Extinction rate of a population with threshold infection and triplet annihilation

Each site of an infinite chain is empty (0) or holds a particle (1). Strings of adjacent sites change as follows:
1 → 0 at rate 1
100 → 110, 001 → 011 and 101 → 111 at rate 1 each
111 → 000 at rate 1.5
Bound the gap α above the empty state: the supremum of the rates at which the mean particle number decays exponentially from every finite start.

Bounds are rounded outwards (lower ones down, upper ones up). The percentage width comes from the printed bounds.

Let [w] count the occurrences of a pattern w, with * for any site, and let a prime denote the expected rate of change. Empty sites can be eliminated, as in [10] = [1] − [11]. Then
[1]′ = [1] − 2[11] − [1*1] − 3.5[111]
[11]′ = 2[1] − 4[11] − 3[111] − 3[1111]
[1*1]′ = 2[11] − 2[1*1] − 3.5[111] + 2[1**1] − 2[1*11] − 2[11*1] − [1111] − 1.5[1*111] − 1.5[111*1]
[111]′ = 2[11] + [1*1] − 7.5[111] − 3[1111] − 3[11111]

Lower bounds. These equations need not close. It is enough to find a combination F, at least a multiple of the particle number, with F′ ≤ −γF in every finite configuration; then α ≥ γ.
- F = [1] has F′ = [1] − 2[11] − [1*1] − 3.5[111]. On the configurations 1, 11, 101, 111, 1001, 1011, 1101, 1111, −F′/F is −1.00, 0, −0.50, 1.83, −1.00, 0, 0, 2.75. In general −F′ + F = 2[11] + [101] + 4.5[111] ≥ 0, which does not show decay.
- F = 2[1] − [11] = [1] + [01] has F′ = −2[1*1] − 4[111] + 3[1111]. On the configurations 1, 11, 101, 111, 1001, 1011, 1101, 1111, −F′/F is 0, 0, 0.50, 1.50, 0, 0.40, 0.40, 1.80. In general −F′ = 2[101] + 3[111] + 3[0111] ≥ 0, which does not show decay.
- F = 100[1] − 58[11] − 39[1*1] + 28[111] = 31[1] + 30[01] + 39[001] + 11[011] has F′ = −16[1] + 10[11] + 6[1*1] − 249.5[111] − 78[1**1] + 78[1*11] + 78[11*1] + 129[1111] + 58.5[1*111] + 58.5[111*1] − 84[11111]. On the configurations 1, 11, 101, 111, 1001, 1011, 1101, 1111, −F′/F is 0.16, 0.15, 0.16, 1.57, 0.55, 0.16, 0.16, 1.54. In general −F′ − 0.15F = 0.275[1] + 0.15[001] + 0.575[010] + 4.575[111] + 123[0111] + 78[1001] + 58.5[00111] + 33[01111] + 58.5[11100] ≥ 0, so α ≥ 0.15.

Upper bounds. Ending the process once its particles span more than 3 sites only speeds the decay. The shapes 1, 11, 101, 111 then have the generator G = [[−3,2,0,0], [2,−4,0,2], [2,0,−5,1], [0,2,1,−6.5]]. The vector f = (66, 65, 41, 31) has −Gf = (68, 66, 42, 30.5) ≤ 1.04f, so α ≤ 1.04. Widths 2, 4, 6, 9, 12 with f optimized give 1.44, 0.763, 0.601, 0.541, 0.5279 (the last in 4 s).

An F with F′ ≥ −γF likewise gives α ≤ γ. Linear programs over the patterns up to each length, verified in integers, give:
length | α ≥ | α ≤ | seconds
1 | fails (≈ −1.0) | 5.50 | 0.2
2 | none | 1.72 | 0.2
3 | 0.160 | 1.37 | 0.2
4 | 0.487 | 0.829 | 0.2
5 | 0.510 | 0.653 | 0.3
6 | 0.5199 | 0.591 | 0.6
8 | 0.5238 | 0.545 | 9

So 0.5238 ≤ α ≤ 0.5279, a width of 0.78% of the upper bound. Of the lengths tried, 3 is the first to prove exponential extinction.